Bounds on BH₃⁶⁺ (triangle with a long tail, R = 1.25 bohr) carried over from other molecules

Two electrons move in the continuum around fixed nuclei: H(1), H(2) and H(3) form an equilateral triangle of side R, and B is a distance 2R beyond H(3), on the line from the triangle's centre, where R = 1.25. In atomic units Ĥ = h₁ + h₂ + 1/r₁₂, with h = −∇²/2 − 1/r_H(1) − 1/r_H(2) − 1/r_H(3) − 5/r_B. Energies omit the nuclear repulsion, 3·1/1.25 + 5/2.5 + 2·5/3.637 ≈ 7.150. The point group is C2v, with H(1) at (0, 0.63, −2.37), H(2) at (0, −0.63, −2.37), H(3) at (0, 0, −1.29) and B at (0, 0, 1.21). How well do certified results for other charges and sizes bound the energy E of its lowest singlet and triplet, with no new integral?

Bounds are rounded outwards (lower ones down, upper ones up), with L/κ and its weighted sum rounded down and the cost of missing charge up. Percentages come from the printed numbers.

Let another molecule have the certified lower bound L, and fit on some of these centres when enlarged κ times. Scaling gives κT − ΣZ/r + 1/r₁₂ ≥ L/κ with its charges Z, where T is the kinetic energy. Averaging over equivalent placings shares those charges out. From a library of solved molecules of comparable charge and size, a linear program picks some, with weights w that use no more repulsion than Ĥ has (Σw ≤ 1), and leave a share t = 1 − Σwκ ≥ 0 of T. If charges totalling z are missing once w is rounded down, they and tT are bounded like a hydrogenic atom, which costs z²/t for singlets and 5z²/(8t) for triplets. Then E is at least Σ wL/κ less that cost. Each row names a molecule, its charges and the centres that it is put on, and κ is the first two centres' distance here over that in the molecule (rounded up if irrational). The linear program is run with molecules of up to two, three and then four centres, and a run is left out if it closes under a tenth of the remaining gap to the direct upper bound below.

singlets of diatomics | L | κ | Z at H(1) | Z at H(3) | Z at B | L/κ | w
Li₂⁴⁺ (3, 3) on H(1), H(2) | −10.670 | 1.25/3 = 5/12 | 3 | 0 | 0 | −25.608 | 0.121
BLi⁶⁺ (5, 3) on B, H(1) | −24.434 | 3.636641/2.5 ≈ 1.45466 | 1.5 | 0 | 5 | −16.798 | 0.178
BLi⁶⁺ (5, 3) on B, H(3) | −24.434 | 2.5/2.5 = 1 | 0 | 3 | 5 | −24.434 | 0.18
C₂¹⁰⁺ (6, 6) on H(1), H(2) | −43.354 | 1.25/1.5 = 5/6 | 6 | 0 | 0 | −52.025 | 0.06
NH⁶⁺ (7, 1) on B, H(3) | −45.582 | 2.5/2.5 = 1 | 0 | 1 | 7 | −45.582 | 0.457
weighted sum |  | 74725961/75000000 | 0.99 | 0.997 | 4.989 | −34.4393 | 0.996

With z = 2·0.01 + 0.003 + 0.011 and t = 274039/75000000, E ≥ −34.4393 − 0.3164 = −34.7557.

singlets of up to four centres | L | κ | Z at H(1) | Z at H(3) | Z at B | L/κ | w
LiHe₂H⁶⁺ (2, 2, 1, 3) on H(1), H(2), H(3), B | −11.446 | 1.25/1.25 = 1 | 2 | 1 | 3 | −11.446 | 0.5
NH⁶⁺ (7, 1) on B, H(3) | −45.582 | 2.5/2.5 = 1 | 0 | 1 | 7 | −45.582 | 0.5
weighted sum |  | 1 | 1 | 1 | 5 | −28.5140 | 1

No charge is missing, so E ≥ −28.5140. From above, the library's best singlet trial function for this shape, that of BeH₃⁵⁺ (1, 1, 1, 4) on H(1), H(2), H(3), B, with κ = 1, has T ≤ 13.648, 1/r₁₂ ≤ 2.190 and Σ1/r ≥ 0.551 at H(1)/H(2), 0.802 at H(3) and 7.372 at B, so E ≤ 13.648 + (2.190 − 2·0.551 − 0.802 − 5·7.372) ≤ −22.926.

triplets of diatomics | L | κ | Z at H(1) | Z at H(3) | Z at B | L/κ | w
BLi⁶⁺ (5, 3) on B, H(1) | −19.815 | 3.636641/2.5 ≈ 1.45466 | 1.5 | 0 | 5 | −13.622 | 0.143
BLi⁶⁺ (5, 3) on B, H(3) | −19.815 | 2.5/2.5 = 1 | 0 | 3 | 5 | −19.815 | 0.169
C₂¹⁰⁺ (6, 6) on H(1), H(2) | −44.837 | 1.25/1.25 = 1 | 6 | 0 | 0 | −44.837 | 0.13
NH⁶⁺ (7, 1) on B, H(3) | −30.191 | 2.5/2.5 = 1 | 0 | 1 | 7 | −30.191 | 0.49
weighted sum |  | 0.99701638 | 0.9945 | 0.997 | 4.99 | −25.9191 | 0.932

With z = 2·0.0055 + 0.003 + 0.01 and t = 0.00298362, E ≥ −25.9191 − 0.1207 = −26.0398.

triplets of up to four centres | L | κ | Z at H(1) | Z at H(3) | Z at B | L/κ | w
LiHe₂H⁶⁺ (2, 2, 1, 3) on H(1), H(2), H(3), B | −11.446 | 1.25/1.25 = 1 | 2 | 1 | 3 | −11.446 | 0.5
NH⁶⁺ (7, 1) on B, H(3) | −30.191 | 2.5/2.5 = 1 | 0 | 1 | 7 | −30.191 | 0.5
weighted sum |  | 1 | 1 | 1 | 5 | −20.8185 | 1

No charge is missing, so E ≥ −20.8185. From above, the library's best triplet trial function for this shape, that of BeH₃⁵⁺ (1, 1, 1, 4) on H(1), H(2), H(3), B, with κ = 1, has T ≤ 9.023, 1/r₁₂ ≤ 0.359 and Σ1/r ≥ 1.249 at H(1)/H(2), 1.632 at H(3) and 4.361 at B, so E ≤ 9.023 + (0.359 − 2·1.249 − 1.632 − 5·4.361) ≤ −16.553.

Solving this system directly shows the losses. In brackets is each bound's distance from the direct upper bound, relative to the ionization energy (the ion's ground energy, from a separate trial function, less this level's upper bound: −13.450 + 23.931 = 10.481 for ¹A₁, −13.450 + 17.109 = 3.659 for ³A₁):

spin | direct enclosure | direct, without electron repulsion | carried lower bounds | carried upper bound
singlet | [−23.9318856, −23.9318500] | −26.902 (28%) | −34.7557 (103%), −28.5140 (44%) | −22.926 (9.6%)
triplet | [−17.11077, −17.10932] | −17.814 (19%) | −26.0398 (244%), −20.8185 (101%) | −16.553 (15%)

The carried bounds alone put the triplet at least 2.1075 above the singlet.